The Neumann gap of a polyomino of 22 squares

· · · A B · · · ·
· · C D E F · · ·
G H I J K L M N O
P · Q R · · S · ·
T · U · · · V · ·

With ∂ψ/∂n = 0 on the boundary of these 22 unit squares, the continuum −∇² has λ₁ = 0. Bound λ₂. Where does the comparison with a graph lose?

Bounds are rounded outwards (lower ones down, upper ones up). Widths come from the printed bounds.

Let m be the mean of ψ on a square. Over adjacent pairs, Σ(m − m′)² ≤ ∫|∇ψ|², and the variance within the squares is at most ∫|∇ψ|²/π². Adding the variances between and within them gives 1/λ₂ ≤ 1/a + 1/π², where a is the gap of the squares' graph Laplacian.

Dropping BE, CI, EK, FL and QR leaves a tree. Join every pair of squares by its path. By Cauchy–Schwarz, 22/a is at most the largest total length of the paths through one link.

link | smaller side | sizes | each side's summed distances to it | total length
JK | KLMNOSV | 7, 15 | 17, 34 | 7×15 + 15×17 + 7×34 = 598
IJ | GHIPQTU | 7, 15 | 13, 38 | 7×15 + 15×13 + 7×38 = 566
KL | LMNOSV | 6, 16 | 11, 49 | 6×16 + 16×11 + 6×49 = 566
LM | MNOSV | 5, 17 | 6, 65 | 5×17 + 17×6 + 5×65 = 512
DJ | ABCDEF | 6, 16 | 7, 45 | 6×16 + 16×7 + 6×45 = 478
HI | GHPT | 4, 18 | 6, 56 | 4×18 + 18×6 + 4×56 = 404
GH | GPT | 3, 19 | 3, 74 | 3×19 + 19×3 + 3×74 = 336
GP | PT | 2, 20 | 1, 93 | 2×20 + 20×1 + 2×93 = 246
MN | NO | 2, 20 | 1, 85 | 2×20 + 20×1 + 2×85 = 230
MS | SV | 2, 20 | 1, 85 | 2×20 + 20×1 + 2×85 = 230
AD | AB | 2, 20 | 1, 65 | 2×20 + 20×1 + 2×65 = 190
DE | EF | 2, 20 | 1, 65 | 2×20 + 20×1 + 2×65 = 190
IQ | QU | 2, 20 | 1, 63 | 2×20 + 20×1 + 2×63 = 186
PT | T | 1, 21 | 0, 113 | 21 + 113 = 134
NO | O | 1, 21 | 0, 105 | 21 + 105 = 126
SV | V | 1, 21 | 0, 105 | 21 + 105 = 126
AB | B | 1, 21 | 0, 85 | 21 + 85 = 106
EF | F | 1, 21 | 0, 85 | 21 + 85 = 106
QU | U | 1, 21 | 0, 83 | 21 + 83 = 104
CD | C | 1, 21 | 0, 67 | 21 + 67 = 88
JR | R | 1, 21 | 0, 57 | 21 + 57 = 78

So a ≥ 11/299 and λ₂ ≥ 0.0366. The full Laplacian has the diagonal (2, 2, 2, 4, 4, 2, 2, 2, 4, 4, 3, 3, 3, 2, 1, 2, 3, 2, 2, 1, 1, 1). With 0.0822 taken off it, the pivots are 1.92, 1.40, 1.92, 2.68, 2.50, 1.52, 1.92, 1.40, 2.54, 2.78, 1.77, 1.22, 2.10, 1.44, 0.224, 1.11, 2.21, 0.135, −1.81, 0.431, 0.818, 0.00024. Only S's is negative, so a > 0.0822 and λ₂ ≥ 0.0815. From above, try a bilinear ψ with these corner values:

  ·   ·   ·   1   0  −1   ·   ·   ·   ·
  ·   ·   6   3   0  −3  −6   ·   ·   ·
 19  16   9   5   0  −5 −10 −18 −22 −23
 20  18  10   6   2  −5 −14 −18 −22 −23
 23  23   8   7   6   · −20 −19   ·   ·
 24  24   8   8   ·   · −21 −21   ·   ·

Summed from A to V, ∫|∇ψ|² = (34 + 34 + 112 + 106 + 106 + 154 + 52 + 352 + 102 + 136 + 226 + 334 + 256 + 96 + 6 + 106 + 48 + 84 + 112 + 6 + 4 + 16)/6 = 1241/3, ∫ψ² = (52 + 52 + 1246 + 196 + 196 + 1372 + 12016 + 6496 + 2076 + 448 + 256 + 2764 + 8224 + 14448 + 18228 + 15928 + 2184 + 1032 + 11392 + 19884 + 2164 + 14770)/36 = 33856/9 and ∫ψ = 5/4. Without its mean, ψ gives λ₂ ≤ 0.110. On triangles of diameter h, Crouzeix–Raviart elements with Liu's correction, and conforming linear ones, give these lower and upper bounds:

h | edges | lower | upper | width/upper | time
1 | 150 | 0.088 | 0.111 | 21% | 10 ms
1/2 | 564 | 0.0943 | 0.1033 | 8.7% | 30 ms
1/4 | 2184 | 0.0969 | 0.1005 | 3.6% | 50 ms
1/8 | 8592 | 0.0979 | 0.0994 | 1.5% | 0.5 s (also bounding λ₃ to λ₆)

Test each step on an accurate normalized trial state, of energy 0.09864 (uncertified). Its Σ(m − m′)² is 0.0829, which is 84% of that energy. Its means carry 99.3% of the norm, and their Rayleigh quotient on the graph is 0.0835, against a ≈ 0.0822. The largest jumps in m are 0.12 at LM, 0.10 at KL, 0.10 at HI and 0.085 at JK.